An electron in a layer with a Coulomb-like wall potential and an electric field: hypervirial bounds

In effective atomic units, H = −½ d²/dz² − 1/z − 0.1z acts in the 1D continuum region 0 < z < 4, with ψ = 0 on both walls. The electric force is 0.1, towards the right wall. Use moments of the density to locate E, the second level, and its force on the wall at z = R = 4, meaning −∂E/∂R at fixed potential.

Bounds, including intermediate ones, are rounded outwards (lower ones down, upper ones up). Gaps come from the printed numbers.

With z = 4x and e = 32E, u = ψ obeys −u″ + Qu = eu, where Q = −8/x − (64/5)x. Let ∫u² dx = 1 and w = u′(1)². For g(0) = 0, the commutator with g∂ + ∂g gives ⟨Dg⟩ = g(1)w, where Dg = ½g‴ + 2(e − Q)g′ − Q′g. So
  g = x: w = 2e + 8⟨1/x⟩ + (192/5)⟨x⟩
  g = x²: w = 4e⟨x⟩ + 24 + 64⟨x²⟩
  g = x³: w = 6e⟨x²⟩ + 3 + 40⟨x⟩ + (448/5)⟨x³⟩
  g = x⁴: w = 8e⟨x³⟩ + 12⟨x⟩ + 56⟨x²⟩ + (576/5)⟨x⁴⟩
  g = x⁵: w = 10e⟨x⁴⟩ + 30⟨x²⟩ + 72⟨x³⟩ + (704/5)⟨x⁵⟩
  g = x⁶: w = 12e⟨x⁵⟩ + 60⟨x³⟩ + 88⟨x⁴⟩ + (832/5)⟨x⁶⟩
  g = x⁷: w = 14e⟨x⁶⟩ + 105⟨x⁴⟩ + 104⟨x⁵⟩ + 192⟨x⁷⟩
  g = x⁸: w = 16e⟨x⁷⟩ + 168⟨x⁵⟩ + 120⟨x⁶⟩ + (1088/5)⟨x⁸⟩
If Dg > 0 inside and g(1) ≤ 0, the two sides have opposite signs, so no level has that e. Dg is linear in e, so checking two energies excludes all between. The windows below are placed knowing the levels, from local-energy bounds.

g = x − 48x² + 298x³ − 811x⁴ + 1233x⁵ − 1105x⁶ + 546x⁷ − 114x⁸ has g(1) = 0 and
  x·Dg = e(2x − 192x² + 1788x³ − 6488x⁴ + 12330x⁵ − 13260x⁶ + 7644x⁷ − 1824x⁸) + 8 − 258x + (11132/5)x² − 11498x³ + (245884/5)x⁴ − (666686/5)x⁵ + (1056192/5)x⁶ − 197552x⁷ + 104832x⁸ − (124032/5)x⁹.
At e = −13 that is 8 − 284x + (23612/5)x² − 34742x³ + (667604/5)x⁴ − (1468136/5)x⁵ + (1918092/5)x⁶ − 296924x⁷ + 128544x⁸ − (124032/5)x⁹, which stays above 0.13 on 0 < x < 1, coming closest near x = 0.35.
At e = −8 that is 8 − 274x + (18812/5)x² − 25802x³ + (505404/5)x⁴ − (1159886/5)x⁵ + (1586592/5)x⁶ − 258704x⁷ + 119424x⁸ − (124032/5)x⁹, which stays above 0.4 on 0 < x < 1, coming closest near x = 0.08.
This excludes −13 ≤ e ≤ −8.

g = 2x − 34x² + 149x³ − 259x⁴ + 196x⁵ − 54x⁶ has g(1) = 0 and
  x·Dg = e(4x − 136x² + 894x³ − 2072x⁴ + 1960x⁵ − 648x⁶) + 16 − 369x + (14644/5)x² − 10800x³ + (121112/5)x⁴ − (172944/5)x⁵ + (137984/5)x⁶ − (44928/5)x⁷.
At e = −5 that is 16 − 389x + (18044/5)x² − 15270x³ + (172912/5)x⁴ − (221944/5)x⁵ + (154184/5)x⁶ − (44928/5)x⁷, which stays above 0.43 on 0 < x < 1, coming closest near x = 0.55.
At e = −3 that is 16 − 381x + (16684/5)x² − 13482x³ + (152192/5)x⁴ − (202344/5)x⁵ + (147704/5)x⁶ − (44928/5)x⁷, which stays above 0.37 on 0 < x < 1, coming closest near x = 0.11.
This excludes −5 ≤ e ≤ −3.

g = −74x² + 735x³ − 2719x⁴ + 4645x⁵ − 3375x⁶ + 1249x⁸ − 461x⁹ has g(1) = 0 and
  x·Dg = e(−296x² + 4410x³ − 21752x⁴ + 46450x⁵ − 40500x⁶ + 19984x⁸ − 8298x⁹) + 429x − 3228x² − 17650x³ + 197796x⁴ − (3051144/5)x⁵ + 863848x⁶ − 527892x⁷ − 62696x⁸ + (1358912/5)x⁹ − (560576/5)x¹⁰.
At e = 21 that is 429x − 9444x² + 74960x³ − 258996x⁴ + (1826106/5)x⁵ + 13348x⁶ − 527892x⁷ + 356968x⁸ + (487622/5)x⁹ − (560576/5)x¹⁰, which stays above 1.5x on 0 < x < 1, coming closest near x = 0.13.
At e = 22 that is 429x − 9740x² + 79370x³ − 280748x⁴ + (2058356/5)x⁵ − 27152x⁶ − 527892x⁷ + 376952x⁸ + (446132/5)x⁹ − (560576/5)x¹⁰, which stays above 1.1x on 0 < x < 1, coming closest near x = 0.12.
This excludes 21 ≤ e ≤ 22.

Local-energy bounds show that the second level is the only one between e = −3 and 21, with the next Δ ≈ 46.7 higher. For each degree of g, linear programs extend chains of excluded windows inwards from those two values until the steps become small, each aimed part of the way to the known level and checked exactly. On what is left, any g with g(1) = 1 puts w between the extremes of Dg.
degree | new windows | e ≥ | e ≤ | gap/Δ | w ≥ | w ≤ | seconds
4 | 0 | −3 | 21 | 0.51 | – | – | 0.05
6 | 1 | −2 | 21 | 0.49 | 42 | 91 | 0.1
8 | 13 | 3 | 15 | 0.26 | 54 | 76 | 0.4
10 | 15 | 5.2 | 10.0 | 0.10 | 57.5 | 67.1 | 0.5
12 | 25 | 5.8 | 7.5 | 0.036 | 58.7 | 62.0 | 0.8
14 | 16 | 6.1 | 7.2 | 0.024 | 59.2 | 61.5 | 0.8
16 | 2 | 6.16 | 7.15 | 0.021 | 59.4 | 61.4 | 0.4
The best of these give 0.192 ≤ E ≤ 0.224, and the force w/(2R³) = w/128 lies between 0.464 and 0.480.

The eigenfunction has e ≈ 6.62, ⟨1/x⟩ ≈ 3.348, ⟨x⟩ ≈ 0.5291 and ⟨x²⟩ ≈ 0.3489 (uncertified), so the first relation reads w ≈ 13.24 + 26.78 + 20.32 ≈ 60.3.